An off-centre donor in a parabolic wire and a parallel magnetic field

The confinement has ω_x = 2 and ω_y = 2, and B = 0.5 lies along z. In effective atomic units and without spin, H = ½(p + A)² + 2(x − 2)² + 2y² − 1/r, with A = (−0.25y, 0.25x, 0). Enclose E, the lowest level with even parity under z → −z, in the 3D continuum.

Bounds, including intermediate ones, are rounded outwards (lower ones down, upper ones up). Gaps and percentages come from the printed numbers.

Expanded, H = H₀ − 1/r with H₀ = ½p² + (65/32)ρ² − 8x + 0.25L_z + 8, where ρ² = x² + y². Its normal modes have Ω⁴ − 8.25Ω² + 16 = 0, or Ω = 1.766 and 2.266, and motion along z is free. So its spectrum in the sector starts at E₀ ≈ 2.016.

By the diamagnetic inequality, 0.28(p + A)² − 1/r ≥ −0.5/0.56. The rest of H is at least 1.3312, so E ≥ 0.4383. Giving 0.25p² to the attraction puts its level n = 1 at −0.5/0.5. Then H₀ − 0.25p² has Ω⁴ − 4.1875Ω² + 3969/1024 = 0, or Ω = 1.1752 and 1.6752; and a classical minimum of −8/63, so it's at least 1.2982. Together, E ≥ 0.2982. From above, the trial function e^(−λr) with nℓ, m = 1s, 0 has ⟨H⟩ = 0.5λ² − λ + 8 + 4.0625/λ², and λ = 2 gives E ≤ 9.0157.

To prove E ≥ ε, show that H − ε has no negative eigenvalue. For a share t of the kinetic energy, write H − ε = [t(p² + λ²)/2 − 1/r] + W. The bracket is diagonal in the Sturmians, which are Coulomb functions with the common exponent λ and ⟨1/r⟩ = 1. Its entries are tλn − 1, with n = radial nodes + ℓ + 1, so only the first few are negative. If W ≥ 0, then W ≥ WP(PWP)⁻¹PW for any projector P (Aronszajn), and with P on a few Sturmians that leaves a finite matrix. For one function φ, with w = ⟨s, Wφ⟩ on each Sturmian s, the determinant changes sign, so that one negative eigenvalue is lifted, if ⟨φ, Wφ⟩ + Σw²/(tλn − 1) < 0. Sturmians left out of a table have w = 0.

Take t = 0.25, λ = 2.5 and ε = 0.92. Then H₀ − 0.125p² has Ω⁴ − 6.21875Ω² + 8.9065 = 0, or Ω = 1.4955 and 1.9955; and a classical minimum of −8/191, so it's at least 1.7036. That is at least ε + tλ²/2 = 1.70125, so W ≥ 0. For the single Sturmian φ with nℓ, m = 1s, 0, which L_z annihilates,
  Wφ = [1.875/r + 3.955 + (65/32)ρ² − 8x]φ.
The table has each operator's element between s and φ at λ = 1. By scaling, w is their sum with the weights 3.955/2.5 = 1.582, 2.03125/2.5³ = 0.13 and −8/2.5² = −1.28, plus 1.875 for s = φ.
s (nℓ, m) | overlap | ρ² | x | w | tλn − 1 | w²/(tλn − 1)
1s, 0 | 1 | 2 | 0 | 3.717 | −0.375 | −36.84
2s, 0 | −√2/2 | −3√2 | 0 | −1.670 | 0.25 | 11.16
2p, 1 | 0 | 0 | −1 | 1.280 | 0.25 | 6.554
2p, −1 | 0 | 0 | 1 | −1.280 | 0.25 | 6.554
3s, 0 | 0 | 2√3 | 0 | 0.4503 | 0.875 | 0.2317
3p, 1 | 0 | 0 | 1/2 | −0.6400 | 0.875 | 0.4681
3p, −1 | 0 | 0 | −1/2 | 0.6400 | 0.875 | 0.4681
3d, 0 | 0 | −√6 | 0 | −0.3184 | 0.875 | 0.1159
4s, 0 | 0 | −1 | 0 | −0.1300 | 1.5 | 0.011
4d, 0 | 0 | 1 | 0 | 0.1300 | 1.5 | 0.011
The last column and ⟨φ, Wφ⟩ = 3.717 add up to −7.5 < 0. That lifts the bracket's only negative entry, so E ≥ 0.92.

Now P takes all Sturmians with n ≤ N. The upper bound is Rayleigh–Ritz's in the same shells, with its own λ, and both are checked in interval arithmetic.
N | functions | λ | t | lower | upper | gap/binding | seconds, given λ
1 | 1 | 2.7 | 0.22 | 0.94 | 9.1 | 22 | 0.01
2 | 4 | 2.6 | 0.15 | 1.32 | 5.2 | 10 | 0.02
3 | 10 | 2.6 | 0.12 | 1.46 | 3.3 | 4.9 | 0.02
5 | 35 | 2.6 | 0.101 | 1.555 | 2.11 | 1.5 | 0.03
7 | 84 | 2.6 | 0.095 | 1.580 | 1.78 | 0.53 | 0.04
10 | 220 | 3 | 0.072 | 1.600 | 1.667 | 0.18 | 0.2
14 | 560 | 4 | 0.0426 | 1.624 | 1.640 | 0.043 | 3
With E₀ ≈ 2.0156, the binding energy obeys 0.375 ≤ E₀ − E ≤ 0.392, and relative gaps use its lower end. The earlier lower bounds fall short of the best upper one by 320% (diamagnetic inequality), 358% (shared kinetic energy) and 192% (one-function projection).

Keeping only the lowest angular momenta, at N = 10 and the same λ, with t searched afresh:
max ℓ | its weight in ψ at N = 14 (uncertified) | lower | upper
0 | 0.1675 | 0.98 | 8.9
1 | 0.3057 | 1.33 | 4.9
2 | 0.2209 | 1.47 | 3.0
3 | 0.1371 | 1.53 | 2.25
4 | 0.0832 | 1.562 | 1.95

The best Ritz function's moments (uncertified), with the first trial's in brackets, are ⟨1/r⟩ ≈ 0.446 (2.00), ⟨x²⟩ ≈ 4.07 (0.250), ⟨y²⟩ ≈ 0.247 (0.250), ⟨z²⟩ ≈ 2.06 (0.250), ⟨x⟩ ≈ 1.95 (0) and ⟨L_z⟩ ≈ −0.945 (0).

Varying the offset, which leaves E₀ the same:
offset | binding at least | at most
0.2 | 1.25424 | 1.25429
1.2 | 0.6303 | 0.6337
2 | 0.375 | 0.392